A ring of 20 squares around 1/3 of a flux quantum

· · A · · ·
· B C D E ·
F G ○ H I ·
J K ○ L M N
O P Q R S T

A flux f = 1/3 threads the hole ○, and the lettered unit squares are field-free, with Neumann walls. Bound the lowest eigenvalue λ₁ of the continuum magnetic Laplacian.

Bounds, including those on the difference between two levels, are rounded outwards (lower ones down, upper ones up). Gaps and that difference come from the printed bounds.

For an upper bound, let ψ have constant modulus, and let its phase change only across the strips from the hole to the outside: Q of length 1; AC, FG, HI and JK of length 2; LMN of length 3. They add like resistors, to Σ1/length = 10/3, so λ₁ ≤ (2π/3)²/(20×10/3) ≤ 0.0658.

From below, split ψ into its means on the squares and a remainder, which costs at least π². That gives 1/λ₁ ≤ 1/a + 1/π², where a is the lowest level of the squares' graph Laplacian, with the phase 2π/3 on PQ. Less 0.0258, that matrix has these Gaussian pivots:

square | neighbours | diagonal | pivot
A | C | 0.9742 | 0.974
B | C G | 1.9742 | 1.974
C | A B D | 2.9742 | 1.441
D | C E H | 2.9742 | 2.280
E | D I | 1.9742 | 1.536
F | G J | 1.9742 | 1.974
G | B F K | 2.9742 | 1.713
H | D I L | 2.9742 | 2.388
I | E H M | 2.9742 | 1.612
J | F K O | 2.9742 | 2.314
K | G J P | 2.9742 | 1.642
L | H M R | 2.9742 | 2.363
M | I L N S | 3.9742 | 2.583
N | M T | 1.9742 | 1.587
O | J P | 1.9742 | 1.344
P | K O Q | 2.9742 | 1.005
Q | P R | 1.9742 | 0.980
R | L Q S | 2.9742 | 1.457
S | M R T | 2.9742 | 1.401
T | N S | 1.9742 | 0.0015

All 20 are positive, so a > 0.0258 and λ₁ ≥ 0.0257. On Crouzeix–Raviart triangles of diameter h:

h | edges | Liu's bound | linear Ritz | gap/Ritz | time
1 | 134 | 0.0284 | 0.0365 | 22% | 20 ms
1/2 | 508 | 0.0305 | 0.0338 | 9.8% | 40 ms
1/4 | 1976 | 0.0314 | 0.0328 | 4.3% | 70 ms
1/8 | 7792 | 0.03186 | 0.03238 | 1.6% | 0.3 s

Given Liu's bound on a higher level, Lehmann–Goerisch with quartic elements encloses two.

f | graph bound | given | λ₁ | λ₂ | strips' bound
1/10 | 0.00240 | λ₃ ≥ 0.39 | 0.002984 to 0.002986 | 0.1902 to 0.1904 | 3π²/5000 ≤ 0.00593
1/5 | 0.00955 | λ₃ ≥ 0.411 | 0.01184 to 0.01185 | 0.1655 to 0.1656 | 3π²/1250 ≤ 0.0237
3/10 | 0.0210 | λ₃ ≥ 0.435 | 0.02622 to 0.02623 | 0.1352 to 0.1353 | 27π²/5000 ≤ 0.0533
1/3 | 0.0257 | λ₃ ≥ 0.442 | 0.03211 to 0.03212 | 0.1249 to 0.1251 | π²/150 ≤ 0.0658
2/5 | 0.0360 | λ₃ ≥ 0.453 | 0.04506 to 0.04508 | 0.1053 to 0.1055 | 6π²/625 ≤ 0.0948
9/20 | 0.0436 | λ₃ ≥ 0.458 | 0.05473 to 0.05474 | 0.09283 to 0.09284 | 243π²/20000 ≤ 0.120
1/2 | 0.0475 | λ₃ ≥ 0.46 | 0.05996 to 0.05997 | 0.08662 to 0.08664 | 3π²/200 ≤ 0.149

At f = 1/2 they avoid crossing by 0.0266 to 0.0267, and the lower quartic state has these probabilities, in percent and uncertified:

   ·    ·  3.7    ·    ·    ·
   ·  1.2  3.4  6.4  8.1    ·
<0.1  0.1    ○  7.8  8.8    ·
 0.2  0.3    ○  8.1  9.4 10.4
 0.5  1.1  3.6  7.1  9.3 10.5